The hyperfine ground state of a copper complex with 9 nuclei

A spin 1/2, S₁, has H = Σ A S₁·I (model values, MHz) with 1 × ⁶³Cu (I = 3/2, A = 24), 2 × ³¹P (I = 1/2, A = 10), 4 × ³¹P (I = 1/2, A = 6), 1 × ³⁵Cl (I = 3/2, A = 5) and 1 × ¹H (I = 1/2, A = 3). Bound the lowest energy E₀.

Bounds are rounded outwards (lower ones down, upper ones up), term by term in the sums for δ. Errors come from the printed bounds.

E₀ is at least the sum of the minima of H's parts, and for spins a ≤ b a dot product lies between −a(b+1) and ab. Nucleus by nucleus, E₀ ≥ −24×(1/2)×(3/2 + 1) − 2×10×(1/2)×(1/2 + 1) − 4×6×(1/2)×(1/2 + 1) − 5×(1/2)×(3/2 + 1) − 3×(1/2)×(1/2 + 1) = −71.5.

Call the groups' total spins S₂ to S₆. A star of bonds has no sign problem, so by Perron–Frobenius the ground state has each at its largest size, K = 3/2 for S₂, 2×1/2 = 1 for S₃, 4×1/2 = 2 for S₄, 3/2 for S₅ and 1/2 for S₆. Lieb–Mattis gives its total spin, S = |3/2 + 1 + 2 + 3/2 + 1/2 − 1/2| = 6. The collinear state gives E₀ ≤ −(1/2)×(24×3/2 + 10×1 + 6×2 + 5×3/2 + 3×1/2) = −33.5, and group by group E₀ ≥ −24×(1/2)×(3/2 + 1) − 10×(1/2)×(1 + 1) − 6×(1/2)×(2 + 1) − 5×(1/2)×(3/2 + 1) − 3×(1/2)×(1/2 + 1) = −57.5.

Slice the couplings into nested layers, each with one coupling to a sum of spins S(…):
  14 S₁·S₂ ≥ −14×(1/2)×(3/2 + 1) = −17.5
  4 S₁·S(2,3) ≥ −4×(1/2)×(5/2 + 1) = −7
  S₁·S(2,3,4) ≥ −1×(1/2)×(9/2 + 1) = −2.75
  2 S₁·S(2,3,4,5) ≥ −2×(1/2)×(6 + 1) = −7
  3 S₁·S(2…6) ≥ −3×(1/2)×(13/2 + 1) = −11.25
So E₀ ≥ −45.5.

For spin 1/2 and A > 0 the ground state has every group up and the central spin down, mixed with single flip-flops. Its energy is −ΣAK/2 − δ, where the secular equation reads δ = Σ A²K/(2ΣAK + 2δ − A). Here 2ΣAK = 134 and A²K = 24²×3/2 = 864, 10²×1 = 100, 6²×2 = 72, 5²×3/2 = 37.5, 3²×1/2 = 4.5. The right side falls with δ, so upper and lower bounds alternate, starting from half the largest A:
  δ ≤ 12 gives δ ≥ 864/134 + 100/148 + 72/152 + 37.5/153 + 4.5/155 ≥ 6.447 + 0.675 + 0.473 + 0.245 + 0.029 = 7.869
  δ ≥ 7.869 gives δ ≤ 864/125.738 + 100/139.738 + 72/143.738 + 37.5/144.738 + 4.5/146.738 ≤ 6.872 + 0.716 + 0.501 + 0.26 + 0.031 = 8.38
  δ ≤ 8.38 gives δ ≥ 864/126.76 + 100/140.76 + 72/144.76 + 37.5/145.76 + 4.5/147.76 ≥ 6.816 + 0.7104 + 0.4973 + 0.2572 + 0.0304 = 8.3113
  δ ≥ 8.3113 gives δ ≤ 864/126.6226 + 100/140.6226 + 72/144.6226 + 37.5/145.6226 + 4.5/147.6226 ≤ 6.8235 + 0.7112 + 0.4979 + 0.2576 + 0.0305 = 8.3207
So E₀ ≥ −(134/4 + 8.3207) = −41.8207, and E₀ ≤ −41.8113.

From above, couple spins of sizes a and b to c (a ⊗ b → c), step by step. In a coupled state Sᵢ acts as gᵢS(X) (projection theorem), with g = 1 at first. Joining X to Y adds the energy G times the product S(X)·S(Y), where G = Σ A gᵢgⱼ over the bonds between them:
  Align S(2,3) to 5/2: g = 2/5 for spin 1 and 3/5 for spin 3/2.
  Align S(4,5,6) to 4: g = 1/8 for spin 1/2, 3/8 for spin 3/2 and 1/2 for spin 2.
  S₁ with S(2,3), 1/2 ⊗ 5/2 → 2: product (6 − 0.75 − 8.75)/2 = −1.75, G = 24×(3/5) + 10×(2/5) = 18.4, energy −32.2; g scales by (0.75 − 1.75)/6 = −1/6 and 7/6.
  S(1,2,3) with S(4,5,6), 2 ⊗ 4 → 6: product (42 − 6 − 20)/2 = 8, G = 6×(−1/6)×(1/2) + 5×(−1/6)×(3/8) + 3×(−1/6)×(1/8) = −0.875, energy −7.
So E₀ ≤ −32.2 − 7 = −39.2, with S = 6.

Diagonalizing 6 states certifies −41.8194 ≤ E₀ ≤ −41.8193 MHz. Measured from the upper end, and relative to the 8.3193 that it gains below the collinear state, the errors are 357% for nuclei, 188% for groups, 44% for layers, 0.017% for δ's lower bound on E₀ and 31% for the coupled state. At total Sᶻ = 6, ⟨Sᶻ⟩ ≈ −0.386 for S₁, 1.405 for S₂, 0.991 for S₃, 1.994 for S₄, 1.497 for S₅ and 0.500 for S₆, which add up to it apart from rounding.